A rank-one comparison for the transverse-field Ising model on a graph of six sites and ten bonds

Each site has a spin ½ with Pauli matrices X, Y, Z, and a string is a product of these. Enclose the lowest eigenvalue E₀ of
  (a) H = 2Z₁Z₂ + Z₁Z₃ + Z₂Z₃ + 2Z₂Z₄ + Z₃Z₄ + 2Z₃Z₅ + 2Z₃Z₆ + Z₄Z₅ + Z₄Z₆ + 2Z₅Z₆ − 4X₁ − 4X₂ − 4X₃ − 5X₄ − 5X₅ − 5X₆
  (b) H = 2Z₁Z₂ + 2Z₁Z₃ + 2Z₂Z₃ + 2Z₂Z₄ + 2Z₃Z₄ + Z₃Z₅ + Z₃Z₆ + 2Z₄Z₅ + 2Z₄Z₆ + Z₅Z₆ − 5X₁ − 5X₂ − 6X₃ − 6X₄ − 6X₅ − 6X₆
  (c) H = Z₁Z₂ + Z₁Z₃ + 2Z₂Z₃ + Z₂Z₄ + 2Z₃Z₄ + Z₃Z₅ + Z₃Z₆ + 2Z₄Z₅ + 2Z₄Z₆ + 2Z₅Z₆ − 2X₁ − 2X₂ − 2X₃ − 2X₄ − 3X₅ − 3X₆

Bounds, including intermediate ones, are rounded outwards (lower ones down, upper ones up). Percentages come from the rounded numbers as printed.

(a) Write H = T + V, with T the field. Flipping all spins changes neither. In the Z basis and in binary order from all up, with the first spin kept up, V = 15, 5, 5, 3, 5, −1, −1, 1, 1, −1, −1, 5, −5, −3, −3, 7, 5, −5, −5, −7, 3, −3, −3, −1, −5, −7, −7, −1, −3, −1, −1, 9. Adding the two minima gives E₀ ≥ −27 − 7 = −34.

By Perron–Frobenius the ground state is even under that flip, and an even excitation of T's ground state φ reverses at least two X's. In the even sector, T's lowest level is −27 and its next is Δ = 2(4 + 4) = 16 higher, so there T ≥ −11 − 16|φ⟩⟨φ|. With D = V + 17.3, this gives H + 28.3 ≥ D − Δ|φ⟩⟨φ|. As D is positive, the right side is nonnegative just when ⟨φ|D⁻¹|φ⟩ ≤ 1/Δ, and φ weights all configurations equally. Counting equal values of V together, 32⟨φ|D⁻¹|φ⟩ is
  3/10.3 + 4/12.3 + 5/14.3 + 8/16.3 + 2/18.3 + 2/20.3 + 5/22.3 + 1/24.3 + 1/26.3 + 1/32.3 ≤ 1.9991 ≤ 32/16,
which proves E₀ ≥ −28.3.

For an upper bound, take these blocks side by side (unnormalized, with Z = 1 on ↑):
  3|↑↑↑⟩ + 4|↑↑↓⟩ + 5|↑↓↑⟩ + 4|↑↓↓⟩ + 4|↓↑↑⟩ + 5|↓↑↓⟩ + 4|↓↓↑⟩ + 3|↓↓↓⟩ on sites 1, 2 and 4, with ⟨X₁⟩ = ⟨X₄⟩ = 32/33, ⟨Z₁⟩ = ⟨Z₂⟩ = ⟨Z₄⟩ = 0, ⟨X₂⟩ = 31/33, ⟨Z₁Z₂⟩ = ⟨Z₂Z₄⟩ = −8/33
  2|↑↑↑⟩ + 3|↑↑↓⟩ + 3|↑↓↑⟩ + 3|↑↓↓⟩ + 3|↓↑↑⟩ + 3|↓↑↓⟩ + 3|↓↓↑⟩ + 2|↓↓↓⟩ on sites 3, 5 and 6, with ⟨X₃⟩ = ⟨X₅⟩ = ⟨X₆⟩ = 30/31, ⟨Z₃⟩ = ⟨Z₅⟩ = ⟨Z₆⟩ = 0, ⟨Z₃Z₅⟩ = ⟨Z₃Z₆⟩ = ⟨Z₅Z₆⟩ = −5/31
A term's mean is the product of its parts' means in the blocks. This gives ⟨H⟩ = 2·(−8/33) + 2·(−8/33) + 2·(−5/31) + 2·(−5/31) + 2·(−5/31) − 4·(32/33) − 4·(31/33) − 4·(30/31) − 5·(32/33) − 5·(30/31) − 5·(30/31) = −9538/341 ≤ −27.9706.

Hence −28.3 ≤ E₀ ≤ −27.9706, a gap of 34% of the trial energy's depth below the lowest level of the field alone (at −27). Numerically (uncertified) E₀ ≈ −28.1533, so the upper bound has 55% of the slack.

(b) Now V = 17, 9, 9, 5, 1, 1, 1, 5, 1, −3, −3, −3, −7, −3, −3, 5, 5, −3, −3, −7, −3, −3, −3, 1, −3, −7, −7, −7, −3, 1, 1, 9. Adding the two minima gives E₀ ≥ −34 − 7 = −41.

In the even sector, T's lowest level is −34 and its next is Δ = 2(5 + 5) = 20 higher, so there T ≥ −14 − 20|φ⟩⟨φ|. With D = V + 21.26, this gives H + 35.26 ≥ D − Δ|φ⟩⟨φ|. Then 32⟨φ|D⁻¹|φ⟩ is
  5/14.26 + 12/18.26 + 7/22.26 + 4/26.26 + 3/30.26 + 1/38.26 ≤ 1.5999 ≤ 32/20,
which proves E₀ ≥ −35.26.

For an upper bound, take these blocks side by side:
  2|↑↑↑⟩ + 3|↑↑↓⟩ + 3|↑↓↑⟩ + 3|↑↓↓⟩ + 3|↓↑↑⟩ + 3|↓↑↓⟩ + 3|↓↓↑⟩ + 2|↓↓↓⟩ on sites 1, 2 and 3, with ⟨X₁⟩ = ⟨X₂⟩ = ⟨X₃⟩ = 30/31, ⟨Z₂⟩ = ⟨Z₃⟩ = 0, ⟨Z₁Z₂⟩ = ⟨Z₁Z₃⟩ = ⟨Z₂Z₃⟩ = −5/31
  3|↑↑↑⟩ + 4|↑↑↓⟩ + 4|↑↓↑⟩ + 4|↑↓↓⟩ + 4|↓↑↑⟩ + 4|↓↑↓⟩ + 4|↓↓↑⟩ + 3|↓↓↓⟩ on sites 4, 5 and 6, with ⟨X₄⟩ = ⟨X₅⟩ = ⟨X₆⟩ = 56/57, ⟨Z₄⟩ = ⟨Z₅⟩ = ⟨Z₆⟩ = 0, ⟨Z₄Z₅⟩ = ⟨Z₄Z₆⟩ = ⟨Z₅Z₆⟩ = −7/57
This gives ⟨H⟩ = 2·(−5/31) + 2·(−5/31) + 2·(−5/31) + 2·(−7/57) + 2·(−7/57) − 7/57 − 5·(30/31) − 5·(30/31) − 6·(30/31) − 6·(56/57) − 6·(56/57) − 6·(56/57) ≤ −34.7498.

Hence −35.26 ≤ E₀ ≤ −34.7498, a gap of 68% of the trial energy's depth below the lowest level of the field alone (at −34). Numerically E₀ ≈ −35.1186, so the upper bound has 72% of the slack.

(c) Now V = 15, 5, 5, 3, 1, −1, −1, 5, 1, −5, −5, −3, −5, −3, −3, 7, 7, −3, −3, −5, −3, −5, −5, 1, 1, −5, −5, −3, −1, 1, 1, 11. Adding the two minima gives E₀ ≥ −14 − 5 = −19.

In the even sector, T's lowest level is −14 and its next is Δ = 2(2 + 2) = 8 higher, so there T ≥ −6 − 8|φ⟩⟨φ|. With D = V + 9.94, this gives H + 15.94 ≥ D − Δ|φ⟩⟨φ|. Then 32⟨φ|D⁻¹|φ⟩ is
  8/4.94 + 7/6.94 + 3/8.94 + 6/10.94 + 1/12.94 + 3/14.94 + 2/16.94 + 1/20.94 + 1/24.94 ≤ 3.9961 ≤ 32/8,
which proves E₀ ≥ −15.94.

For an upper bound, take these blocks side by side:
  2|↑↑↑⟩ + 4|↑↑↓⟩ + 4|↑↓↑⟩ + 3|↑↓↓⟩ + 3|↓↑↑⟩ + 4|↓↑↓⟩ + 4|↓↓↑⟩ + 2|↓↓↓⟩ on sites 1, 2 and 3, with ⟨X₁⟩ = 44/45, ⟨X₂⟩ = ⟨X₃⟩ = 8/9, ⟨Z₂⟩ = ⟨Z₃⟩ = 0, ⟨Z₁Z₂⟩ = ⟨Z₁Z₃⟩ = −1/9, ⟨Z₂Z₃⟩ = −19/45
  |↑↑↑⟩ + 2|↑↑↓⟩ + 2|↑↓↑⟩ + 2|↑↓↓⟩ + 2|↓↑↑⟩ + 2|↓↑↓⟩ + 2|↓↓↑⟩ + |↓↓↓⟩ on sites 4, 5 and 6, with ⟨X₄⟩ = ⟨X₅⟩ = ⟨X₆⟩ = 12/13, ⟨Z₄⟩ = ⟨Z₅⟩ = ⟨Z₆⟩ = 0, ⟨Z₄Z₅⟩ = ⟨Z₄Z₆⟩ = ⟨Z₅Z₆⟩ = −3/13
This gives ⟨H⟩ = −1/9 − 1/9 + 2·(−19/45) + 2·(−3/13) + 2·(−3/13) + 2·(−3/13) − 2·(44/45) − 2·(8/9) − 2·(8/9) − 2·(12/13) − 3·(12/13) − 3·(12/13) = −8978/585 ≤ −15.3470.

Hence −15.94 ≤ E₀ ≤ −15.3470, a gap of 44% of the trial energy's depth below the lowest level of the field alone (at −14). Numerically E₀ ≈ −15.6894, so the upper bound has 58% of the slack.